# Completing a square for each off-diagonal term: one C–H σ bond and one lone pair of thioformamide with its C–H6 bond stretched to 2.15 Å

Thioformamide (CH₃NS, SMILES NC=S), with its C–H6 bond stretched from 1.09 to 2.15 Å. We keep 4 electrons in 3 atom-centred combinations of RHF/cc-pVDZ orbitals, and freeze the other 28. They are 1 = sp(C→H6), 2 = s(H6), 3 = p(S). Only the repulsion integrals that round to at least 10 millihartree in size are kept, and the mean field of the others is included in h.

H = Σ h_pq E_pq + ½ Σ (pq|rs) (E_pq E_rs − δ_qr E_ps), where E_pq = a†_p↑ a_q↑ + a†_p↓ a_q↓. It is defined by these rounded integrals, in units of 5 millihartree, with h_pq = h_qp and (pq|rs) = (qp|rs) = (rs|pq). Any others are zero.
h11 = −271, h22 = −224, h33 = −244, h12 = −21, h13 = 17, h23 = −3
(11|11) = 130, (11|22) = 59, (11|33) = 54, (22|22) = 122, (22|33) = 33, (33|33) = 93
(12|12) = 2
(11|12) = −3, (11|13) = 2, (22|23) = −2, (33|13) = −2

Proved bounds are rounded outwards, the gaps between them come from the printed numbers, and a number after “at most” is rounded up. Means, estimates and other approximate numbers below are rounded one at a time, so a list of them can miss its exact total in the last digit, and one that shows as zero may just be small. The bounds and gains that are used to compare choices come from unrounded coefficients, so a proof with rounded ones can differ from them. Choices that are combined are tuned again together, so their gains do not simply add.

The aim is to bound the lowest energy E with two up and two down electrons from below, by using the Cauchy–Schwarz inequality to trade every term that moves electrons for terms that only count them.

## A trial state

H is small enough to diagonalize numerically, so we use the ground state and its energy to choose a short trial state, allowing up to nine configurations and 30 determinants in all. For an upper bound, mix these configurations, where |↑↓2⟩ means a†_1↑ a†_2↓ a†_3↑ a†_3↓ acting on the vacuum, and so on:
φ1 = |↑↓2⟩ − |↓↑2⟩
φ2 = |202⟩
φ3 = |022⟩
φ4 = |2↑↓⟩ − |2↓↑⟩
φ5 = |↑2↓⟩ − |↓2↑⟩
φ6 = |220⟩
The determinant |↑↓2⟩ has the energy −271 − 224 − 2·244 + 93 + 59 + 2·54 + 2·33 = −657. By the Slater–Condon rules, the lower triangle of ⟨φi|H + 657|φj⟩ is
φ1: 4
φ2: −48, 66
φ3: −42, 2, 68
φ4: −34, −6, 0, 68
φ5: 10, 0, 30, 48, 104
φ6: 0, 0, 0, −10, 38, 151
Take ψ = 50 φ1 + 26 φ2 + 26 φ3 + 20 φ4 − 15 φ5 + 4 φ6. Then ⟨ψ|H + 657|ψ⟩ = −225296 and ⟨ψ|ψ⟩ = 7618, so E ≤ −657 − 225296/7618 ≤ −686.57.

## The terms to pay for

Write a1 = a_1↑ and b1 = a_1↓, x1 = a1†a1 and y1 = b1†b1 for their occupations, x1′ = 1 − x1, and so on. Let D be the part of H that is diagonal in these occupations. The ground state can be taken even or odd under reversing all spins. Then a term and its mirror image have the same mean, so we add their coefficients, and we average over each determinant and its mirror image. Measured from −657, D has the values
|↑↓2⟩ 0, |2↑↓⟩ 34, |↑2↓⟩ 52, |202⟩ 66, |022⟩ 68, |220⟩ 151

The amplitude of a single hop can depend on the other occupations. Wherever the hop can act, we can rewrite it by using x + x′ = 1 and the fixed numbers of electrons: the x′ add up to 1 and the y′ add up to 1. We choose the form whose pieces will be cheapest, which usually means factors that are rarely 1 in ψ:
a2†a1: −42 − 6 y1 becomes −42 y1′ − 48 y2′ − 48 y3′
a3†a1: 34 + 4 y1 − 4 y3 becomes 30 y1′ + 34 y2′ + 38 y3′
a3†a2: −6 − 4 y2 becomes −10 y1′ − 6 y2′ − 10 y3′

The rest of H is then Σ t (X + X†), with these terms.

| term | X | t | 2t ⟨X⟩ in ψ |
| --- | --- | --- | --- |
| 1 | a1†b2†b1a2 | 2 | 1.31 |
| 2 | a2†b2†b1a1 | 2 | 0.35 |
| 3 | y1′a2†a1 | −42 | −14.33 |
| 4 | y2′a2†a1 | −48 | −16.38 |
| 5 | y3′a2†a1 | −48 | −3.78 |
| 6 | y1′a3†a1 | 30 | −3.07 |
| 7 | y2′a3†a1 | 34 | −8.93 |
| 8 | y3′a3†a1 | 38 | −0.60 |
| 9 | y1′a3†a2 | −10 | −1.97 |
| 10 | y2′a3†a2 | −6 | −0.82 |
| 11 | y3′a3†a2 | −10 | −0.21 |

## Choosing how to factor each term

If X = ±A†B, and α and β are positive with αβ ≥ t², then
α A†A + β B†B + t (X + X†) = (αA ± tB)†(αA ± tB)/α + (β − t²/α) B†B ≥ 0.
So the term can be traded for −α A†A − β B†B, which is diagonal. In a state where these two have the means p and q, the best ratio is α/β = q/p, and the trade costs 2|t| √(pq). We want the factoring with the smallest pq, among those with at most two fermion operators in each factor. To estimate p and q, use ψ, adding 0.001 to the probability of every determinant, without normalizing again, so that none is free.

Term 1, a1†b2†b1a2:
(b2a1)†(b1a2): ⟨x1y2⟩ ≈ 0.4163 and ⟨x2y1⟩ ≈ 0.4163, which costs about 1.67
−(b1†a1)†(b2†a2): ⟨x1y1′⟩ ≈ 0.3597 and ⟨x2y2′⟩ ≈ 0.3827, which costs about 1.48
(a2†a1)†(b2†b1): ⟨x1x2′⟩ ≈ 0.472 and ⟨y1y2′⟩ ≈ 0.472, which costs about 1.89
(b1†b2)†(a1†a2): ⟨y1′y2⟩ ≈ 0.449 and ⟨x1′x2⟩ ≈ 0.449, which costs about 1.80
−(a2†b2)†(a1†b1): ⟨x2′y2⟩ ≈ 0.3827 and ⟨x1′y1⟩ ≈ 0.3597, which costs about 1.48
(a2†b1†)†(a1†b2†): ⟨x2′y1′⟩ ≈ 0.329 and ⟨x1′y2′⟩ ≈ 0.329, which costs about 1.32
Take (a2†b1†)†(a1†b2†).

Term 3, y1′a2†a1:
(b1†a2)†(b1†a1): ⟨x2y1′⟩ ≈ 0.1203 and ⟨x1y1′⟩ ≈ 0.3597, which costs about 17.47
−(a1†b1†)†(a2†b1†): ⟨x1′y1′⟩ ≈ 0.08974 and ⟨x2′y1′⟩ ≈ 0.32917, which costs about 14.44
(y1′)†(a2†a1): ⟨y1′⟩ ≈ 0.44944 and ⟨x1x2′⟩ ≈ 0.47241, which costs about 38.71
(a1†a2)†(y1′): ⟨x1′x2⟩ ≈ 0.4494 and ⟨y1′⟩ ≈ 0.4494, which costs about 37.75
Take −(a1†b1†)†(a2†b1†).

Term 4, y2′a2†a1:
(b2†a2)†(b2†a1): ⟨x2y2′⟩ ≈ 0.38268 and ⟨x1y2′⟩ ≈ 0.14324, which costs about 22.48
−(a1†b2†)†(a2†b2†): ⟨x1′y2′⟩ ≈ 0.3292 and ⟨x2′y2′⟩ ≈ 0.0897, which costs about 16.50
(y2′)†(a2†a1): ⟨y2′⟩ ≈ 0.4724 and ⟨x1x2′⟩ ≈ 0.4724, which costs about 45.35
(a1†a2)†(y2′): ⟨x1′x2⟩ ≈ 0.44944 and ⟨y2′⟩ ≈ 0.47241, which costs about 44.24
Take −(a1†b2†)†(a2†b2†).

Term 5, y3′a2†a1:
(b3†a2)†(b3†a1): ⟨x2y3′⟩ ≈ 0.0336 and ⟨x1y3′⟩ ≈ 0.0566, which costs about 4.19
−(a1†b3†)†(a2†b3†): ⟨x1′y3′⟩ ≈ 0.0305 and ⟨x2′y3′⟩ ≈ 0.0535, which costs about 3.88
(y3′)†(a2†a1): ⟨y3′⟩ ≈ 0.08714 and ⟨x1x2′⟩ ≈ 0.47241, which costs about 19.48
(a1†a2)†(y3′): ⟨x1′x2⟩ ≈ 0.44944 and ⟨y3′⟩ ≈ 0.08714, which costs about 19.00
Take −(a1†b3†)†(a2†b3†).

Term 7, y2′a3†a1:
(b2†a3)†(b2†a1): ⟨x3y2′⟩ ≈ 0.41891 and ⟨x1y2′⟩ ≈ 0.14324, which costs about 16.66
−(a1†b2†)†(a3†b2†): ⟨x1′y2′⟩ ≈ 0.3292 and ⟨x3′y2′⟩ ≈ 0.0535, which costs about 9.02
(y2′)†(a3†a1): ⟨y2′⟩ ≈ 0.47241 and ⟨x1x3′⟩ ≈ 0.08714, which costs about 13.80
(a1†a3)†(y2′): ⟨x1′x3⟩ ≈ 0.4494 and ⟨y2′⟩ ≈ 0.4724, which costs about 31.33
Take −(a1†b2†)†(a3†b2†).

## Balancing the squares

Factor the other terms by the same rule. The bound will be the lowest value of what is left of D, so no determinant may be lowered too far. Each proof is tuned with a small margin for rounding and a slight preference for small α and β, which can lower its bound a little. With the ratios that suit ψ, |↑↓2⟩ would be left at about −33.9. Shifting the ratios numerically, to make the lowest value as high as possible, gives these.

| term | t | X | α A†A | β B†B | slack in ψ |
| --- | --- | --- | --- | --- | --- |
| 1 | 2 | (a2†b1†)†(a1†b2†) | 2 x2′y1′ | 2 x1′y2′ | 2.63 |
| 2 | 2 | (a1†b1†)†(a2†b2†) | 2.04 x1′y1′ | 1.97 x2′y2′ | 0.71 |
| 3 | −42 | −(a1†b1†)†(a2†b1†) | 82.5 x1′y1′ | 21.39 x2′y1′ | 0.01 |
| 4 | −48 | −(a1†b2†)†(a2†b2†) | 24.94 x1′y2′ | 92.4 x2′y2′ | 0.00 |
| 5 | −48 | −(a1†b3†)†(a2†b3†) | 66.8 x1′y3′ | 34.5 x2′y3′ | 0.00 |
| 6 | 30 | −(a1†b1†)†(a3†b1†) | 16.19 x1′y1′ | 55.6 x3′y1′ | 0.01 |
| 7 | 34 | −(a1†b2†)†(a3†b2†) | 12.98 x1′y2′ | 89.1 x3′y2′ | 0.01 |
| 8 | 38 | −(a1†b3†)†(a3†b3†) | 10.78 x1′y3′ | 134 x3′y3′ | 0.00 |
| 9 | −10 | −(a2†b1†)†(a3†b1†) | 2.75 x2′y1′ | 36.4 x3′y1′ | 0.01 |
| 10 | −6 | −(a2†b2†)†(a3†b2†) | 4.42 x2′y2′ | 8.16 x3′y2′ | 0.00 |
| 11 | −10 | −(a2†b3†)†(a3†b3†) | 2.04 x2′y3′ | 49.2 x3′y3′ | 0.00 |

What is left of D is
|↑↓2⟩ −33.03, |2↑↓⟩ −32.9, |↑2↓⟩ −32.79, |202⟩ −32.79, |022⟩ −32.73, |220⟩ −32.2
Its lowest value gives E ≥ −657 − 33.03 = −690.03. That is at most 3.46 below the upper bound. The slacks in the table account for 3.38, and determinants that are left above the lowest for 0.08.

## Looking for better squares

No ratios can do much better with these squares, because they can't rule out a mixture of determinants with about these probabilities, each including its mirror image, in which the terms lower the energy by as much as the squares allow:
|↑↓2⟩ 0.673, |2↑↓⟩ 0.098, |↑2↓⟩ 0.050, |202⟩ 0.090, |022⟩ 0.087, |220⟩ 0.0020
These are rounded, and any under 0.000001 are left out, so they may not add up to exactly 1.

A new square can help only if it rules that mixture out.
- Another factoring can help only if its pq is smaller for the mixture.
- Putting 1 = a†a + aa† between A† and B, for any spin orbital, gives factors with one more fermion operator, which lower fewer determinants.
- A square of two products lets its term lower the energy, whatever its sign in ψ. If the term doesn't really lower the energy, add a third product that cancels the other two on ψ. Its cross terms change other terms' coefficients.

For each term, we scan all the other factorings, and all the ways to insert 1 just once in its present factoring, to find which cost least for the mixture. We also scan the terms' factors for a third product that cancels well. The candidates are the most promising few of each kind, judged by their costs and by the terms' signs in ψ.

With the best unrounded ratios, the squares so far give about −689.95. Here are the candidates that the scan picks, with costs from the unrounded probabilities, and each with the rise from that when all the ratios are balanced again (computed, not proved).
1. Factor some of term 1 as −(b1†a1)†(b2†a2). Its cost for the mixture goes from 1.35 to 1.49. Rise: 0.00.
2. Factor some of term 2 as −(b1†a2)†(b2†a1). Its cost for the mixture goes from 0.35 to 0.50. Rise: 0.00.
3. Square a1†b1† + a2†b1† − 0.48 a1†b2† for term 3. That term's full cost for the mixture is 14.35, and it contributes −14.33 in ψ. Rise: 0.00.
4. Square a1†b2† + a2†b2† + 0.92 a1†b1† for term 4. That term's full cost for the mixture is 16.75, and it contributes −16.38 in ψ. Rise: 0.69.
5. Square a1†b2† − a3†b2† + 1.2 a2†b2† for term 7. That term's full cost for the mixture is 8.72, and it contributes −8.93 in ψ. Rise: 0.00.
We add them in turn, largest rise first, and keep up to four that each gain more than 0.03 plus 6% of the gap to the upper bound, both alone and on top of those already kept. If together they close less than 15% of that gap, we keep none.
Take candidate 4, for a bound of about −689.26.

We scan again, and try five candidates, but none raises the bound by as much as 0.01 (computed, not proved).

## The improved proof

With |A|² = A†A, subtract
2.2|a1†b2† + a2†b2† + 0.92 a1†b1†|², which takes 2.2 x1′y2′ + 2.2 x2′y2′ + 1.86208 x1′y1′ from D
That leaves t = −0.024 for term 2, t = −39.976 for term 3 and t = −45.8 for term 4.

| term | t | X | α A†A | β B†B | slack in ψ |
| --- | --- | --- | --- | --- | --- |
| 1 | 2 | (a2†b1†)†(a1†b2†) | 2 x2′y1′ | 2 x1′y2′ | 2.63 |
| 2 | −0.024 | (a1†b1†)†(a2†b2†) | 0.024 x1′y1′ | 0.03 x2′y2′ | 0.00 |
| 3 | −39.976 | −(a1†b1†)†(a2†b1†) | 81.4 x1′y1′ | 19.64 x2′y1′ | 0.02 |
| 4 | −45.8 | −(a1†b2†)†(a2†b2†) | 23.01 x1′y2′ | 91.2 x2′y2′ | 0.01 |
| 5 | −48 | −(a1†b3†)†(a2†b3†) | 67.3 x1′y3′ | 34.24 x2′y3′ | 0.01 |
| 6 | 30 | −(a1†b1†)†(a3†b1†) | 16.8 x1′y1′ | 53.6 x3′y1′ | 0.00 |
| 7 | 34 | −(a1†b2†)†(a3†b2†) | 13.1 x1′y2′ | 88.3 x3′y2′ | 0.01 |
| 8 | 38 | −(a1†b3†)†(a3†b3†) | 10.86 x1′y3′ | 133 x3′y3′ | 0.00 |
| 9 | −10 | −(a2†b1†)†(a3†b1†) | 2.75 x2′y1′ | 36.4 x3′y1′ | 0.01 |
| 10 | −6 | −(a2†b2†)†(a3†b2†) | 4.61 x2′y2′ | 7.82 x3′y2′ | 0.00 |
| 11 | −10 | −(a2†b3†)†(a3†b3†) | 2.03 x2′y3′ | 49.3 x3′y3′ | 0.00 |

What is left of D is
|↑↓2⟩ −32.35, |2↑↓⟩ −32.195, |↑2↓⟩ −32.08, |202⟩ −32.04, |022⟩ −32.08608, |220⟩ −31.3
Its lowest value gives E ≥ −657 − 32.35 = −689.35. That is at most 2.78 below the upper bound. The slacks in the table account for 2.69, the squares of three products for 0.00, and determinants that are left above the lowest for 0.09.

## Result

So −689.35 ≤ E ≤ −686.57 is proved for this Hamiltonian. The window is 2.78 wide (about 14 millihartree), against the 29.57 by which the upper bound lies below the lowest determinant. Diagonalizing in floating point gives E ≈ −686.58, which isn't part of the proof.

# The same method for the out-of-plane π electrons of ethynol with its C2–C1–H4 angle at 155°

Ethynol (C₂H₂O, SMILES C#CO, with its heavy atoms numbered from the left), with its C2–C1–H4 angle set to 155°. Bond lengths in Å: C1–C2 1.20. We keep 4 electrons in 3 localized RHF/cc-pVDZ orbitals, and freeze the other 18. Filled in the mean field: 1 = p(O), 2 = π(C1–C2). Empty: 3 = π*(C1–C2). Only the repulsion integrals that round to at least 20 millihartree in size are kept, and the mean field of the others is included in h.

H = Σ h_pq E_pq + ½ Σ (pq|rs) (E_pq E_rs − δ_qr E_ps), where E_pq = a†_p↑ a_q↑ + a†_p↓ a_q↓. It is defined by these rounded integrals, in units of 10 millihartree, with h_pq = h_qp and (pq|rs) = (qp|rs) = (rs|pq). Any others are zero.
h11 = −187, h22 = −144, h33 = −111, h12 = −11, h13 = −5, h23 = 14
(11|11) = 74, (11|22) = 27, (11|33) = 33, (22|22) = 49, (22|33) = 48, (33|33) = 51
(13|13) = 4, (23|23) = 13
(11|12) = 2, (11|13) = 11, (11|23) = −7, (22|13) = −4, (33|13) = −3, (33|23) = −2
(12|23) = −3

The aim is to bound the lowest energy E with two up and two down electrons from below, by using the Cauchy–Schwarz inequality to trade every term that moves electrons for terms that only count them.

## A trial state

H is small enough to diagonalize numerically, so we use the ground state and its energy to choose a short trial state, allowing up to nine configurations and 30 determinants in all. For an upper bound, mix these configurations, where |↑↓2⟩ means a†_1↑ a†_2↓ a†_3↑ a†_3↓ acting on the vacuum, and so on:
φ1 = |220⟩
φ2 = |202⟩
φ3 = |022⟩
φ4 = |↑↓2⟩ − |↓↑2⟩
The determinant |220⟩ has the energy −2·187 − 2·144 + 74 + 49 + 4·27 = −431. By the Slater–Condon rules, the lower triangle of ⟨φi|H + 431|φj⟩ is
φ1: 0
φ2: 13, 84
φ3: 4, 0, 187
φ4: 0, −18, −22, 202
Take ψ = 50 φ1 − 8 φ2 − φ3 − φ4. Then ⟨ψ|H + 431|ψ⟩ = −5367 and ⟨ψ|ψ⟩ = 2567, so E ≤ −431 − 5367/2567 ≤ −433.09.

## The terms to pay for

The ground state can be taken even or odd under reversing all spins. Then a term and its mirror image have the same mean, so we add their coefficients, and we average over each determinant and its mirror image. Measured from −431, D has the values
|220⟩ 0, |2↑↓⟩ 40, |↑2↓⟩ 64, |202⟩ 84, |↑↓2⟩ 101, |022⟩ 187

The amplitude of a single hop can depend on the other occupations. Wherever the hop can act, we can rewrite it by using x + x′ = 1 and the fixed numbers of electrons: the x′ add up to 1 and the y′ add up to 1. We choose the form whose pieces will be cheapest, which usually means factors that are rarely 1 in ψ:
a2†a1: −22 + 4 y1 becomes −22 y1′ − 18 y2′ − 18 y3′
a3†a1: −10 + 22 y1 − 2 x2 − 8 y2 − 6 y3 becomes −26 y1′ + 4 y2′ + 2 y3′
a3†a2: 28 − 14 x1 − 14 y1 − 4 y3 becomes 10 y1′ − 4 y2′

The rest of H is then Σ t (X + X†), with these terms.

| term | X | t | 2t ⟨X⟩ in ψ |
| --- | --- | --- | --- |
| 1 | a1†b3†b2a2 | −6 | 0.00 |
| 2 | a1†b3†b1a3 | 4 | 0.00 |
| 3 | a2†b3†b2a1 | −6 | 0.00 |
| 4 | a2†b3†b2a3 | 13 | 0.00 |
| 5 | a3†b3†b1a1 | 4 | −0.16 |
| 6 | a3†b3†b2a2 | 13 | −4.05 |
| 7 | y1′a2†a1 | −22 | −0.02 |
| 8 | y2′a2†a1 | −18 | −0.11 |
| 9 | y3′a2†a1 | −18 | 0.00 |
| 10 | y1′a3†a1 | −26 | 0.00 |
| 11 | y2′a3†a1 | 4 | 0.00 |
| 12 | y3′a3†a1 | 2 | 0.00 |
| 13 | y1′a3†a2 | 10 | 0.00 |
| 14 | y2′a3†a2 | −4 | 0.00 |

## Choosing how to factor each term

Term 1, a1†b3†b2a2:
(b3a1)†(b2a2): ⟨x1y3⟩ ≈ 0.0293 and ⟨x2y2⟩ ≈ 0.9783, which costs about 2.03
−(b2†a1)†(b3†a2): ⟨x1y2′⟩ ≈ 0.027 and ⟨x2y3′⟩ ≈ 0.976, which costs about 1.95
(a2†a1)†(b3†b2): ⟨x1x2′⟩ ≈ 0.0283 and ⟨y2y3′⟩ ≈ 0.9769, which costs about 2.00
(b2†b3)†(a1†a2): ⟨y2′y3⟩ ≈ 0.0283 and ⟨x1′x2⟩ ≈ 0.0038, which costs about 0.12
−(a2†b3)†(a1†b2): ⟨x2′y3⟩ ≈ 0.0273 and ⟨x1′y2⟩ ≈ 0.0024, which costs about 0.10
(a2†b2†)†(a1†b3†): ⟨x2′y2′⟩ ≈ 0.026 and ⟨x1′y3′⟩ ≈ 0.001, which costs about 0.06
Take (a2†b2†)†(a1†b3†).

Term 5, a3†b3†b1a1:
(b3a3)†(b1a1): ⟨x3y3⟩ ≈ 0.030 and ⟨x1y1⟩ ≈ 1.003, which costs about 1.39
−(b1†a3)†(b3†a1): ⟨x3y1′⟩ ≈ 0.0028 and ⟨x1y3′⟩ ≈ 0.9759, which costs about 0.42
(a1†a3)†(b3†b1): ⟨x1′x3⟩ ≈ 0.0038 and ⟨y1y3′⟩ ≈ 0.9769, which costs about 0.49
(b1†b3)†(a3†a1): ⟨y1′y3⟩ ≈ 0.0038 and ⟨x1x3′⟩ ≈ 0.9769, which costs about 0.49
−(a1†b3)†(a3†b1): ⟨x1′y3⟩ ≈ 0.0028 and ⟨x3′y1⟩ ≈ 0.9759, which costs about 0.42
(a1†b1†)†(a3†b3†): ⟨x1′y1′⟩ ≈ 0.00139 and ⟨x3′y3′⟩ ≈ 0.97490, which costs about 0.29
Take (a1†b1†)†(a3†b3†).

Term 6, a3†b3†b2a2:
(b3a3)†(b2a2): ⟨x3y3⟩ ≈ 0.0301 and ⟨x2y2⟩ ≈ 0.9783, which costs about 4.46
−(b2†a3)†(b3†a2): ⟨x3y2′⟩ ≈ 0.02732 and ⟨x2y3′⟩ ≈ 0.97590, which costs about 4.25
(a2†a3)†(b3†b2): ⟨x2′x3⟩ ≈ 0.0283 and ⟨y2y3′⟩ ≈ 0.9769, which costs about 4.32
(b2†b3)†(a3†a2): ⟨y2′y3⟩ ≈ 0.0283 and ⟨x2x3′⟩ ≈ 0.9769, which costs about 4.32
−(a2†b3)†(a3†b2): ⟨x2′y3⟩ ≈ 0.02732 and ⟨x3′y2⟩ ≈ 0.97590, which costs about 4.25
(a2†b2†)†(a3†b3†): ⟨x2′y2′⟩ ≈ 0.0259 and ⟨x3′y3′⟩ ≈ 0.9749, which costs about 4.13
Take (a2†b2†)†(a3†b3†).

Term 8, y2′a2†a1:
(b2†a2)†(b2†a1): ⟨x2y2′⟩ ≈ 0.0024 and ⟨x1y2′⟩ ≈ 0.0269, which costs about 0.29
−(a1†b2†)†(a2†b2†): ⟨x1′y2′⟩ ≈ 0.0014 and ⟨x2′y2′⟩ ≈ 0.0259, which costs about 0.22
(y2′)†(a2†a1): ⟨y2′⟩ ≈ 0.0283 and ⟨x1x2′⟩ ≈ 0.0283, which costs about 1.02
(a1†a2)†(y2′): ⟨x1′x2⟩ ≈ 0.0038 and ⟨y2′⟩ ≈ 0.0283, which costs about 0.37
Take −(a1†b2†)†(a2†b2†).

## Balancing the squares

Factor the other terms by the same rule. With the ratios that suit ψ, |↑2↓⟩ would be left at about −16.7. Shifting the ratios numerically, to make the lowest value as high as possible, gives these.

| term | t | X | α A†A | β B†B | slack in ψ |
| --- | --- | --- | --- | --- | --- |
| 1 | −6 | (a2†b2†)†(a1†b3†) | 1.33 x2′y2′ | 27.2 x1′y3′ | 0.03 |
| 2 | 4 | (a3†b1†)†(a1†b3†) | 4 x3′y1′ | 4 x1′y3′ | 0.00 |
| 3 | −6 | (a1†b2†)†(a2†b3†) | 7.59 x1′y2′ | 4.75 x2′y3′ | 0.00 |
| 4 | 13 | (a3†b2†)†(a2†b3†) | 13 x3′y2′ | 13 x2′y3′ | 0.00 |
| 5 | 4 | (a1†b1†)†(a3†b3†) | 141 x1′y1′ | 0.12 x3′y3′ | 0.02 |
| 6 | 13 | (a2†b2†)†(a3†b3†) | 81.7 x2′y2′ | 2.07 x3′y3′ | 0.00 |
| 7 | −22 | −(a1†b1†)†(a2†b1†) | 15.42 x1′y1′ | 31.4 x2′y1′ | 0.00 |
| 8 | −18 | −(a1†b2†)†(a2†b2†) | 144 x1′y2′ | 2.25 x2′y2′ | 0.00 |
| 9 | −18 | −(a1†b3†)†(a2†b3†) | 12.96 x1′y3′ | 25 x2′y3′ | 0.00 |
| 10 | −26 | −(a1†b1†)†(a3†b1†) | 32 x1′y1′ | 21.13 x3′y1′ | 0.01 |
| 11 | 4 | −(a1†b2†)†(a3†b2†) | 5.06 x1′y2′ | 3.17 x3′y2′ | 0.00 |
| 12 | 2 | −(a1†b3†)†(a3†b3†) | 57 x1′y3′ | 0.08 x3′y3′ | 0.08 |
| 13 | 10 | −(a2†b1†)†(a3†b1†) | 17.6 x2′y1′ | 5.69 x3′y1′ | 0.01 |
| 14 | −4 | −(a2†b2†)†(a3†b2†) | 0.64 x2′y2′ | 25 x3′y2′ | 0.02 |

What is left of D is
|220⟩ −2.27, |2↑↓⟩ −1.96, |↑2↓⟩ −1.99, |202⟩ −1.92, |↑↓2⟩ −1.825, |022⟩ −1.42
Its lowest value gives E ≥ −431 − 2.27 = −433.27. That is at most 0.18 below the upper bound. The slacks in the table account for 0.17, and determinants that are left above the lowest for 0.01.

## Looking for better squares

No ratios can do much better with these squares, because they can't rule out a mixture of determinants with about these probabilities, each including its mirror image, in which the terms lower the energy by as much as the squares allow:
|220⟩ 0.971, |2↑↓⟩ 0.0012, |↑2↓⟩ 0.0023, |202⟩ 0.024, |↑↓2⟩ 0.00075, |022⟩ 0.00077
These are rounded, and any under 0.000001 are left out, so they may not add up to exactly 1.

With the best unrounded ratios, the squares so far give about −433.24. Here are the candidates that the scan picks, with costs from the unrounded probabilities, and each with the rise from that when all the ratios are balanced again (computed, not proved).
1. Square a2†b2† − a1†b3† + 0.16 a3†b3† for term 1. That term's full cost for the mixture is 0.06, and it contributes 0.00 in ψ. Rise: 0.09.
2. Factor some of term 2 as −(b1†a1)†(b3†a3). Its cost for the mixture goes from 0.01 to 0.01. Rise: 0.00.
3. Factor some of term 3 as −(a1†b3)†(a2†b2). Its cost for the mixture goes from 0.01 to 0.01. Rise: 0.00.
4. Square a1†b1† + a3†b1† + a2†b1† for term 10. That term's full cost for the mixture is 0.05, and it contributes 0.00 in ψ. Rise: 0.00.
5. Square a2†b1† − a3†b1† + a1†b1† for term 13. That term's full cost for the mixture is 0.01, and it contributes 0.00 in ψ. Rise: 0.00.
Take candidate 1, for a bound of about −433.15.

We scan again, and try five candidates, but none raises the bound by as much as 0.01 (computed, not proved).

## The improved proof

With |A|² = A†A, subtract
6|a2†b2† − a1†b3† + 0.16 a3†b3†|², which takes 6 x2′y2′ + 6 x1′y3′ + 0.1536 x3′y3′ from D
That leaves t = 0 for term 1, t = 12.04 for term 6 and t = 1.04 for term 12.

| term | t | X | α A†A | β B†B | slack in ψ |
| --- | --- | --- | --- | --- | --- |
| 2 | 4 | (a3†b1†)†(a1†b3†) | 4 x3′y1′ | 4 x1′y3′ | 0.00 |
| 3 | −6 | (a1†b2†)†(a2†b3†) | 6.49 x1′y2′ | 5.55 x2′y3′ | 0.00 |
| 4 | 13 | (a3†b2†)†(a2†b3†) | 13 x3′y2′ | 13 x2′y3′ | 0.00 |
| 5 | 4 | (a1†b1†)†(a3†b3†) | 153 x1′y1′ | 0.11 x3′y3′ | 0.01 |
| 6 | 12.04 | (a2†b2†)†(a3†b3†) | 77.2 x2′y2′ | 1.88 x3′y3′ | 0.00 |
| 7 | −22 | −(a1†b1†)†(a2†b1†) | 15.52 x1′y1′ | 31.2 x2′y1′ | 0.00 |
| 8 | −18 | −(a1†b2†)†(a2†b2†) | 153 x1′y2′ | 2.12 x2′y2′ | 0.00 |
| 9 | −18 | −(a1†b3†)†(a2†b3†) | 18.6 x1′y3′ | 17.42 x2′y3′ | 0.00 |
| 10 | −26 | −(a1†b1†)†(a3†b1†) | 19.16 x1′y1′ | 35.3 x3′y1′ | 0.01 |
| 11 | 4 | −(a1†b2†)†(a3†b2†) | 4.32 x1′y2′ | 3.71 x3′y2′ | 0.00 |
| 12 | 1.04 | −(a1†b3†)†(a3†b3†) | 54 x1′y3′ | 0.03 x3′y3′ | 0.03 |
| 13 | 10 | −(a2†b1†)†(a3†b1†) | 10.4 x2′y1′ | 9.62 x3′y1′ | 0.00 |
| 14 | −4 | −(a2†b2†)†(a3†b2†) | 0.52 x2′y2′ | 31 x3′y2′ | 0.01 |

What is left of D is
|220⟩ −2.1736, |2↑↓⟩ −1.84, |↑2↓⟩ −1.76, |202⟩ −1.84, |↑↓2⟩ −1.705, |022⟩ −0.68
Its lowest value gives E ≥ −431 − 2.1736 = −433.1736. That is at most 0.09 below the upper bound. The slacks in the table account for 0.06, the squares of three products for 0.00, and determinants that are left above the lowest for 0.01. Rounding accounts for the remaining 0.02.

## Result

So, rounding outwards, −433.18 ≤ E ≤ −433.09 is proved for this Hamiltonian. The window is 0.09 wide (about 0.90 millihartree), against the 2.09 by which the upper bound lies below the lowest determinant. Diagonalizing in floating point gives E ≈ −433.12, which isn't part of the proof.